Temple–Kato bounds from the top down for a quartic-plus-sextic potential in two dimensions

(a) A particle in two dimensions has H = −∇² + V with V = r⁶/2 + 4r⁴ (ħ²/2m = 1). E₀ < E₁ < … are its levels among radial states. Starting from a crude lower bound on E₂, enclose E₁ and then E₀.
(b) As in (a), with V = r⁶ + 4r⁴.
(c) As in (a), with V = 2r⁶ + 4r⁴.

Bounds are rounded outwards (lower ones down, upper ones up), and energy variances are rounded up. Gaps and percentages come from the rounded numbers as printed.

(a) Here ∇²ψ = ψ″ + ψ′/r, with weight r.

The harmonic potential V₀ = 16r² has levels eₙ = 4(4n + 2). Since
  V − V₀ + 40/3 = r⁶/2 + 4r⁴ − 16r² + 40/3 = (r² − 8/5)²(r²/2 + 4/5) + (24/5)(r² − 23/15)² ≥ 0
min–max gives E₂ ≥ 40 − 40/3 = 80/3.

Write η for a state's mean energy and σ² for its variance. For χ = (r² − 1/3)φ with φ = e^(−2r²), (H − 17)χ = (r⁸/2 + 23r⁶/6 − 52r⁴/3 + 37r²/3 − 1)φ. Averaging over the normalized φ², ⟨rⁿ⁺²⟩/⟨rⁿ⟩ = (n + 2)/8, so ⟨r²⟩ = 1/4, ⟨r⁴⟩ = 1/8, ⟨r⁶⟩ = 3/32, ⟨r⁸⟩ = 3/32, ⟨r¹⁰⟩ = 15/128, ⟨r¹²⟩ = 45/256, ⟨r¹⁴⟩ = 315/1024 and ⟨r¹⁶⟩ = 315/512. Then
  ‖χ‖² = ⟨r⁴ − 2r²/3 + 1/9⟩ = 1/8 − 1/6 + 1/9 = 5/72
  (χ, (H − 17)χ) = ⟨r¹⁰/2 + 11r⁸/3 − 335r⁶/18 + 163r⁴/9 − 46r²/9 + 1/3⟩ = 15/256 + 11/32 − 335/192 + 163/72 − 23/18 + 1/3 = −53/2304
  ‖(H − 17)χ‖² = ⟨r¹⁶/4 + 23r¹⁴/6 − 95r¹²/36 − 1085r¹⁰/9 + 394r⁸ − 3917r⁶/9 + 1681r⁴/9 − 74r²/3 + 1⟩ = 315/2048 + 2415/2048 − 475/1024 − 5425/384 + 591/16 − 3917/96 + 1681/72 − 37/6 + 1 = 4873/4608
so η₁ = 17 + (−53/2304)/(5/72) = 2667/160 and σ₁² = (4873/4608)/(5/72) − (53/160)² < 15.2. As (H − E₁)(H − 80/3) ≥ 0, E₁ ≥ 2667/160 − 15.2/(80/3 − 2667/160) > 15.148.

Now E₁ ≥ 15 serves in Temple's inequality for the lowest level. For ψ = (1 + r²)φ with φ = e^(−2r²), (H − 4)ψ = (r⁸/2 + 9r⁶/2 − 12r⁴ + 4r²)φ. With the same moments,
  ‖ψ‖² = ⟨r⁴ + 2r² + 1⟩ = 1/8 + 1/2 + 1 = 13/8
  (ψ, (H − 4)ψ) = ⟨r¹⁰/2 + 5r⁸ − 15r⁶/2 − 8r⁴ + 4r²⟩ = 15/256 + 15/32 − 45/64 − 1 + 1 = −45/256
  ‖(H − 4)ψ‖² = ⟨r¹⁶/4 + 9r¹⁴/2 + 33r¹²/4 − 104r¹⁰ + 180r⁸ − 96r⁶ + 16r⁴⟩ = 315/2048 + 2835/2048 + 1485/1024 − 195/16 + 135/8 − 9 + 2 = 173/256
so η = 4 + (−45/256)/(13/8) = 1619/416 and σ² = (173/256)/(13/8) − (45/416)² < 0.405. Thus E₀ ≥ 1619/416 − 0.405/(15 − 1619/416) > 3.855.

Since E₀ ≤ 1619/416, also (H − 1619/416)(H − E₁) ≥ 0, and χ gives Kato's E₁ ≤ 2667/160 + 15.2/(2667/160 − 1619/416) < 17.859.

So 3.855 ≤ E₀ ≤ 3.892, a gap of 0.96% of the zero-point energy. Numerically (uncertified) E₀ ≈ 3.8720. On the same scale the lower bound misses it by 0.44%, and the upper by 0.52%. The interval 15.148 ≤ E₁ ≤ 17.859, around the numerical 16.0456, is 22% of the numerical spacing.

(b) The harmonic potential V₀ = 16r² has levels eₙ = 4(4n + 2). Since
  V − V₀ + 95/8 = r⁶ + 4r⁴ − 16r² + 95/8 = (r² − 4/3)²(r² + 20/3) + 5/216 ≥ 0
min–max gives E₂ ≥ 40 − 95/8 = 225/8.

For χ = (r² − 1/3)φ with φ = e^(−2r²), (H − 17)χ = (r⁸ + 11r⁶/3 − 52r⁴/3 + 37r²/3 − 1)φ. Averaging over the normalized φ², ⟨rⁿ⁺²⟩/⟨rⁿ⟩ = (n + 2)/8, so ⟨r²⟩ = 1/4, ⟨r⁴⟩ = 1/8, ⟨r⁶⟩ = 3/32, ⟨r⁸⟩ = 3/32, ⟨r¹⁰⟩ = 15/128, ⟨r¹²⟩ = 45/256, ⟨r¹⁴⟩ = 315/1024 and ⟨r¹⁶⟩ = 315/512. Then
  ‖χ‖² = ⟨r⁴ − 2r²/3 + 1/9⟩ = 1/8 − 1/6 + 1/9 = 5/72
  (χ, (H − 17)χ) = ⟨r¹⁰ + 10r⁸/3 − 167r⁶/9 + 163r⁴/9 − 46r²/9 + 1/3⟩ = 15/128 + 5/16 − 167/96 + 163/72 − 23/18 + 1/3 = 11/1152
  ‖(H − 17)χ‖² = ⟨r¹⁶ + 22r¹⁴/3 − 191r¹²/9 − 922r¹⁰/9 + 3500r⁸/9 − 3914r⁶/9 + 1681r⁴/9 − 74r²/3 + 1⟩ = 315/512 + 1155/512 − 955/256 − 2305/192 + 875/24 − 1957/48 + 1681/72 − 37/6 + 1 = 289/288
so η₁ = 17 + (11/1152)/(5/72) = 1371/80 and σ₁² = (289/288)/(5/72) − (11/80)² < 14.5. As (H − E₁)(H − 225/8) ≥ 0, E₁ ≥ 1371/80 − 14.5/(225/8 − 1371/80) > 15.817.

Now E₁ ≥ 31/2 serves in Temple's inequality for the lowest level. For ψ = (1 + r²)φ with φ = e^(−2r²), (H − 4)ψ = (r⁸ + 5r⁶ − 12r⁴ + 4r²)φ. With the same moments,
  ‖ψ‖² = ⟨r⁴ + 2r² + 1⟩ = 1/8 + 1/2 + 1 = 13/8
  (ψ, (H − 4)ψ) = ⟨r¹⁰ + 6r⁸ − 7r⁶ − 8r⁴ + 4r²⟩ = 15/128 + 9/16 − 21/32 − 1 + 1 = 3/128
  ‖(H − 4)ψ‖² = ⟨r¹⁶ + 10r¹⁴ + r¹² − 112r¹⁰ + 184r⁸ − 96r⁶ + 16r⁴⟩ = 315/512 + 1575/512 + 45/256 − 105/8 + 69/4 − 9 + 2 = 127/128
so η = 4 + (3/128)/(13/8) = 835/208 and σ² = (127/128)/(13/8) − (3/208)² < 0.611. Thus E₀ ≥ 835/208 − 0.611/(31/2 − 835/208) > 3.961.

Since E₀ ≤ 835/208, also (H − 835/208)(H − E₁) ≥ 0, and χ gives Kato's E₁ ≤ 1371/80 + 14.5/(1371/80 − 835/208) < 18.243.

So 3.961 ≤ E₀ ≤ 4.015, a gap of 1.4% of the zero-point energy. Numerically (uncertified) E₀ ≈ 4.0000. On the same scale the lower bound misses it by 0.98%, and the upper by 0.38%. The interval 15.817 ≤ E₁ ≤ 18.243, around the numerical 16.7873, is 19% of the numerical spacing.

(c) The harmonic potential V₀ = 16r² has levels eₙ = 4(4n + 2). Since
  V − V₀ + 81/8 = 2r⁶ + 4r⁴ − 16r² + 81/8 = 2r²(r² − 1)² + 8(r² − 9/8)² ≥ 0
min–max gives E₂ ≥ 40 − 81/8 = 239/8.

For χ = (r² − 1/3)φ with φ = e^(−2r²), (H − 18)χ = (2r⁸ + 10r⁶/3 − 52r⁴/3 + 34r²/3 − 2/3)φ. Averaging over the normalized φ², ⟨rⁿ⁺²⟩/⟨rⁿ⟩ = (n + 2)/8, so ⟨r²⟩ = 1/4, ⟨r⁴⟩ = 1/8, ⟨r⁶⟩ = 3/32, ⟨r⁸⟩ = 3/32, ⟨r¹⁰⟩ = 15/128, ⟨r¹²⟩ = 45/256, ⟨r¹⁴⟩ = 315/1024 and ⟨r¹⁶⟩ = 315/512. Then
  ‖χ‖² = ⟨r⁴ − 2r²/3 + 1/9⟩ = 1/8 − 1/6 + 1/9 = 5/72
  (χ, (H − 18)χ) = ⟨2r¹⁰ + 8r⁸/3 − 166r⁶/9 + 154r⁴/9 − 40r²/9 + 2/9⟩ = 15/64 + 1/4 − 83/48 + 77/36 − 10/9 + 2/9 = 1/192
  ‖(H − 18)χ‖² = ⟨4r¹⁶ + 40r¹⁴/3 − 524r¹²/9 − 632r¹⁰/9 + 1120r⁸/3 − 1192r⁶/3 + 1364r⁴/9 − 136r²/9 + 4/9⟩ = 315/128 + 525/128 − 655/64 − 395/48 + 35 − 149/4 + 341/18 − 34/9 + 4/9 = 841/576
so η₁ = 18 + (1/192)/(5/72) = 723/40 and σ₁² = (841/576)/(5/72) − (3/40)² < 21.1. As (H − E₁)(H − 239/8) ≥ 0, E₁ ≥ 723/40 − 21.1/(239/8 − 723/40) = 38437/2360 > 16.28.

Now E₁ ≥ 16 serves in Temple's inequality for the lowest level. For ψ = φ = e^(−3r²/2), (H − 6)ψ = (2r⁶ + 4r⁴ − 9r²)φ. Averaging over the normalized φ², ⟨rⁿ⁺²⟩/⟨rⁿ⟩ = (n + 2)/6, so ⟨r²⟩ = 1/3, ⟨r⁴⟩ = 2/9, ⟨r⁶⟩ = 2/9, ⟨r⁸⟩ = 8/27, ⟨r¹⁰⟩ = 40/81 and ⟨r¹²⟩ = 80/81. Then
  (ψ, (H − 6)ψ) = ⟨2r⁶ + 4r⁴ − 9r²⟩ = 4/9 + 8/9 − 3 = −5/3
  ‖(H − 6)ψ‖² = ⟨4r¹² + 16r¹⁰ − 20r⁸ − 72r⁶ + 81r⁴⟩ = 320/81 + 640/81 − 160/27 − 16 + 18 = 214/27
so η = 6 − 5/3 = 13/3 and σ² = 214/27 − (5/3)² = 139/27. Thus E₀ ≥ 13/3 − (139/27)/(16 − 13/3) = 1226/315 > 3.89.

Since E₀ ≤ 13/3, also (H − 13/3)(H − E₁) ≥ 0, and χ gives Kato's E₁ ≤ 723/40 + 21.1/(723/40 − 13/3) < 19.62.

So 3.89 ≤ E₀ ≤ 4.34, a gap of 11% of the zero-point energy. Numerically (uncertified) E₀ ≈ 4.215. On the same scale the lower bound misses it by 7.7%, and the upper by 3.0%. The interval 16.28 ≤ E₁ ≤ 19.62, around the numerical 17.977, is 24% of the numerical spacing.